Completing the square for a well between two plateaus

(a) A particle on the line has H = −d²/dx² + V with V = −2 tanh³x + 36 tanh²x + (1/4) tanh x (ħ²/2m = 1). E₀ is its lowest energy. Bound E₀ from below by factorizing H, and from above by a trial state.
(b) As in (a), with V = −2 tanh³x + 36 tanh²x + tanh x.
(c) As in (a), with V = −2 tanh³x + 36 tanh²x + 2 tanh x.

Bounds are rounded outwards (lower ones down, upper ones up). Gaps, and the percentages by which bounds miss, come from the rounded numbers as printed.

(a) Put t = tanh x ∈ (−1, 1), so that t′ = 1 − t² and V = −2t³ + 36t² + t/4, which tends to 151/4 on the left and 137/4 on the right.

For real W(x), integrating ‖ψ′ + Wψ‖² by parts gives H = A†A + U, with A = d/dx + W and U = V + W′ − W². As A†A ≥ 0, E₀ ≥ inf U, and a number lies under U if the difference can be written with no negative term.

With W = at, U = −2t³ + (−a² − a + 36)t² + t/4 + a, and inf U is largest near a = 5.37. For W = 43t/8,
  W′ = 43/8 − 43t²/8 and W² = 1849t²/64
  U = −2t³ + 111t²/64 + t/4 + 43/8
  U − 343/64 = −2t³ + 111t²/64 + t/4 + 1/64 = (1 − t)[2(t + 17/256)² + 223/32768] ≥ 0
so E₀ ≥ 343/64 > 5.35937.

Upper bound. The mean energy of any trial state is at least E₀. Take ψ = φ = (sech x)^(11/2), so that ψ′/φ = −11t/2. Averaging over the normalized φ², (n + 11)⟨tⁿ⁺¹⟩ = n⟨tⁿ⁻¹⟩, so ⟨t⟩ = 0, ⟨t²⟩ = 1/12 and ⟨t³⟩ = 0. Then
  kinetic = ⟨121t²/4⟩ = 121/48
  potential = ⟨−2t³ + 36t² + t/4⟩ = 3
and E₀ ≤ 121/48 + 3 = 265/48 < 5.52084.

So 5.35937 ≤ E₀ ≤ 5.52084, a gap of 2.9% of the zero-point energy (5.52). Numerically (uncertified) E₀ ≈ 5.520222. On the same scale the lower bound misses it by 2.9%, and the upper by 0.011%. In the numerical state, ⟨A†A⟩ makes up 1% of E₀ − 343/64 and ⟨U − 343/64⟩ the other 99%.

(b) Put t = tanh x ∈ (−1, 1), so that t′ = 1 − t² and V = −2t³ + 36t² + t, which tends to 37 on the left and 35 on the right.

With W = at, U = −2t³ + (−a² − a + 36)t² + t + a, and inf U is largest near a = 5.45. For W = 27t/5,
  W′ = 27/5 − 27t²/5 and W² = 729t²/25
  U = −2t³ + 36t²/25 + t + 27/5
  U − 1683/320 = −2t³ + 36t²/25 + t + 9/64 = (t + 1/4)²(9/4 − 2t) + 19t²/100 ≥ 0
so E₀ ≥ 1683/320 > 5.2593.

With W = bt + a, U = −2t³ + (−b² − b + 36)t² + (1 − 2ab)t + b − a², and inf U is largest near a = 0.0592 and b = 5.38. For W = 27t/5 + 1/25,
  W′ = 27/5 − 27t²/5 and W² = 729t²/25 + 54t/125 + 1/625
  U = −2t³ + 36t²/25 + 71t/125 + 3374/625
  U − 107/20 = −2t³ + 36t²/25 + 71t/125 + 121/2500 = (t + 3/20)²(51/25 − 2t) + (t/1000 + 1/400) ≥ 0
so E₀ ≥ 107/20 = 5.35.

Upper bound. Take ψ = φ = e^(−x/12) (sech x)^(11/2), so that ψ′/φ = −11t/2 − 1/12. Averaging over the normalized φ², (n + 11)⟨tⁿ⁺¹⟩ = n⟨tⁿ⁻¹⟩ − (1/6)⟨tⁿ⟩, so ⟨t⟩ = −1/66, ⟨t²⟩ = 397/4752 and ⟨t³⟩ = −97/28512. Then
  kinetic = ⟨121t²/4 + 11t/12 + 1/144⟩ = 4367/1728 − 1/72 + 1/144 = 4355/1728
  potential = ⟨−2t³ + 36t² + t⟩ = 97/14256 + 397/132 − 1/66 = 3887/1296
and E₀ ≤ 4355/1728 + 3887/1296 = 28613/5184 < 5.5195.

So 5.3500 ≤ E₀ ≤ 5.5195, a gap of 3.1% of the zero-point energy (5.52). Numerically (uncertified) E₀ ≈ 5.51804. On the same scale the lower bounds 5.2593 and 5.3500 miss it by 4.7% and 3.0%, and the upper by 0.026%. In the numerical state, and for the last W, ⟨A†A⟩ makes up 1% of E₀ − 107/20 and ⟨U − 107/20⟩ the other 99%.

(c) Put t = tanh x ∈ (−1, 1), so that t′ = 1 − t² and V = −2t³ + 36t² + 2t, which tends to 36 on the left and 36 on the right.

With W = at, U = −2t³ + (−a² − a + 36)t² + 2t + a, and inf U is largest near a = 5.31. For W = 16t/3,
  W′ = 16/3 − 16t²/3 and W² = 256t²/9
  U = −2t³ + 20t²/9 + 2t + 16/3
  U − 134/27 = −2t³ + 20t²/9 + 2t + 10/27 = (t + 1/3)²(10/3 − 2t) + 2t²/9 ≥ 0
so E₀ ≥ 134/27 > 4.96296.

With W = bt + a, U = −2t³ + (−b² − b + 36)t² + (2 − 2ab)t + b − a², and inf U is largest near a = 0.147 and b = 5.39. For W = 27t/5 + 1/8,
  W′ = 27/5 − 27t²/5 and W² = 729t²/25 + 27t/20 + 1/64
  U = −2t³ + 36t²/25 + 13t/20 + 1723/320
  U − 213/40 = −2t³ + 36t²/25 + 13t/20 + 19/320 = (t + 1/6)²(409/195 − 2t) + (3/325)(t + 25/72)² ≥ 0
so E₀ ≥ 213/40 = 5.325.

Upper bound. Take ψ = φ = e^(−x/8) (sech x)^(11/2), so that ψ′/φ = −11t/2 − 1/8. Averaging over the normalized φ², (n + 11)⟨tⁿ⁺¹⟩ = n⟨tⁿ⁻¹⟩ − (1/4)⟨tⁿ⟩, so ⟨t⟩ = −1/44, ⟨t²⟩ = 59/704 and ⟨t³⟩ = −17/3328. Then
  kinetic = ⟨121t²/4 + 11t/8 + 1/64⟩ = 649/256 − 1/32 + 1/64 = 645/256
  potential = ⟨−2t³ + 36t² + 2t⟩ = 17/1664 + 531/176 − 1/22 = 54579/18304
and E₀ ≤ 645/256 + 54579/18304 < 5.50134.

So 5.32500 ≤ E₀ ≤ 5.50134, a gap of 3.2% of the zero-point energy (5.53). Numerically (uncertified) E₀ ≈ 5.500787. On the same scale the lower bounds 4.96296 and 5.32500 miss it by 9.7% and 3.2%, and the upper by 0.010%. In the numerical state, and for the last W, ⟨A†A⟩ makes up 1% of E₀ − 213/40 and ⟨U − 213/40⟩ the other 99%.